Pairing of 4 active electrons in shells of a circular disc: quasi-spin bounds

Above twelve frozen levels, the model keeps six levels at ε = 0, 1.9, 2, 3.2, 3.6, 4.6 (in model units), with room for Ω = 2, 2, 2, 2, 1, 2 time-reversed pairs. All 4 electrons are paired (seniority 0). With p_j pairs in level j, and S₊ = Σ S_j₊ creating a pair in any state,
H = 3.8 p₂ + 4 p₃ + 6.4 p₄ + 7.2 p₅ + 9.2 p₆ − G S₊S₋, G = 1.
Bound the lowest energy E in this sector.

After allowing for any numerical error, bounds are rounded outwards (lower ones down, upper ones up), and the terms that go into them to the safe side. Gaps come from the printed numbers, unless stated otherwise.

The levels are quasi-spins 1, 1, 1, 1, 1/2, 1, with S_j₊S_j₋ = p_j(Ω_j − p_j + 1). The Fermi sea p = (2, 0, 0, 0, 0, 0) gives E ≤ 0 − 1·(2·1) = −2. The total quasi-spin is ≤ 11/2, so its Casimir gives S₊S₋ ≤ 2·10 = 20 and E ≥ 0 − 1·20 = −20. The state φ that attains 20 fills each level to 2/11, and has energy (2/11)·54 − 20 ≤ −10.18.

Cauchy–Schwarz. With weights w = 0.286, 0.186, 0.183, 0.15, 0.071, 0.124 of sum 1, S₊S₋ ≤ Σ S_j₊S_j₋/w_j, so H ≥ Σ f_j(p_j) with convex f_j:
f₁ = −(1/0.286) p(3 − p), increments −6.99, 0
f₂ = 3.8 p − (1/0.186) p(3 − p), increments −6.95, 3.80
f₃ = 4 p − (1/0.183) p(3 − p), increments −6.93, 4.00
f₄ = 6.4 p − (1/0.15) p(3 − p), increments −6.93, 6.40
f₅ = 7.2 p − (1/0.071) p(2 − p), increments −6.88
f₆ = 9.2 p − (1/0.124) p(3 − p), increments −6.93, 9.20
The 2 smallest increments end at −6.95 (next: −6.93) and give p = (1, 1, 0, 0, 0, 0), so E ≥ −6.994 − 6.953 + 0 + 0 + 0 + 0 ≥ −13.95.

Cooper pairs as bosons. Since p_j ≥ S_j₊S_j₋/Ω_j, Cauchy–Schwarz shows that each pair has at least the energy z, for any z < 0 with G Σ Ω_j/(2ε_j − z) ≤ 1. At z = −6.958 that sum is 1·(2/6.958 + 2/10.758 + 2/10.958 + 2/13.358 + 1/14.158 + 2/16.158) < 1, so E ≥ 2·(−6.958) ≥ −13.92.

Two-level pieces. Write H as a sum of five pieces, each with one step of the spectrum and a share of G, so that E is at least the sum of their minima. With q pairs above level k, a piece is tridiagonal in q, for two quasi-spins that Perron–Frobenius makes maximal.
k | piece | quasi-spins | q | lowest ≥
1 | 3.8 q − 0.53 S₊S₋ | 1, 9/2 | 0 to 2 | −5.275
2 | 0.2 q − 0.03 S₊S₋ | 2, 7/2 | 0 to 2 | −0.401
3 | 2.4 q − 0.29 S₊S₋ | 3, 5/2 | 0 to 2 | −4.328
4 | 0.8 q − 0.06 S₊S₋ | 4, 3/2 | 0 to 2 | −0.982
5 | 2 q − 0.09 S₊S₋ | 9/2, 1 | 0 to 2 | −1.543
Piece 1 has diagonal (−1.06, −2.03, −0.88) and off-diagonal −0.53·(√18, √32). Shifted by 5.275, its pivots are 4.22, 2.05, 0.00042 > 0.
Piece 2 has diagonal (−0.18, −0.13, 0.04) and off-diagonal −0.03·(√42, √48). Shifted by 0.401, its pivots are 0.221, 0.100, 0.0088 > 0.
Piece 3 has diagonal (−2.9, −0.79, 2.48) and off-diagonal −0.29·(√50, √48). Shifted by 4.328, its pivots are 1.43, 0.593, 0.0043 > 0.
Summing all five, E ≥ −12.53.

Barta. No off-diagonal element of H is positive, so E is at least the least local energy Hψ/ψ of any ψ > 0. With the amplitude Π x_j^p_j on each placement of the 2 pairs, Hψ/ψ = Σ 2ε_j p_j − G[2 + (Σ p_j/x_j)(Σ (Ω_j − p_j) x_j)]. For x = 1, 0.647, 0.635, 0.521, 0.491, 0.431, the five lowest of the 20 fillings p and the highest are
(0, 0, 0, 1, 1, 0): 13.6 − 1·(2 + 3.9561·5.947) ≥ −11.927
(0, 0, 2, 0, 0, 0): 8 − 1·(2 + 3.1497·5.689) ≥ −11.919
(2, 0, 0, 0, 0, 0): 0 − 1·(2 + 2·4.959) ≥ −11.918
(0, 1, 1, 0, 0, 0): 7.8 − 1·(2 + 3.1204·5.677) ≥ −11.915
(0, 0, 0, 2, 0, 0): 12.8 − 1·(2 + 3.8388·5.917) ≥ −11.915
(1, 0, 0, 0, 0, 1): 9.2 − 1·(2 + 3.320186·5.528) ≥ −11.154
So E ≥ −11.927.

The projected BCS state (S₁₊ + 0.66 S₂₊ + 0.65 S₃₊ + 0.52 S₄₊ + 0.49 S₅₊ + 0.43 S₆₊)²|0⟩/2! has a squared norm of about 10.3, the t² coefficient of (1 + t)² (1 + 0.4356 t)² (1 + 0.4225 t)² (1 + 0.2704 t)² (1 + 0.2401 t) (1 + 0.1849 t)². It has ⟨p⟩ ≈ 0.748, 0.373, 0.363, 0.240, 0.107, 0.167 and, from unrounded values, Σ 2ε_j⟨p_j⟩ ≤ 6.7249 and ⟨S₊S₋⟩ ≥ 18.42981, so E ≤ 6.7249 − 1·18.42981 ≤ −11.7049. Barta's least and greatest local energies Hψ/ψ for a converged ψ > 0 (20 components, 20 ms) give −11.7072 ≤ E ≤ −11.7071, with ⟨p⟩ ≈ 0.750, 0.372, 0.359, 0.244, 0.109, 0.166. That upper bound is a gain of 9.7071 on the sea, of which this projected state misses 0.023%.

The column G = 1 gives the gap from each lower bound above to −11.7071, as a share of that gain. The other two use their own gains, and retuned, unrounded bounds.
method | G = 0.25 | G = 1 | G = 4 | time
Casimir | 1168% | 85% | 15% | <1 ms
Cauchy–Schwarz | 3.6% | 23% | 13% | 40 ms
bosons | 80% | 23% | 8.9% | 0.1 s
two-level pieces | 77% | 8.5% | 0.40% | 0.1 s
Barta | 62% | 2.3% | 0.068% | 20 ms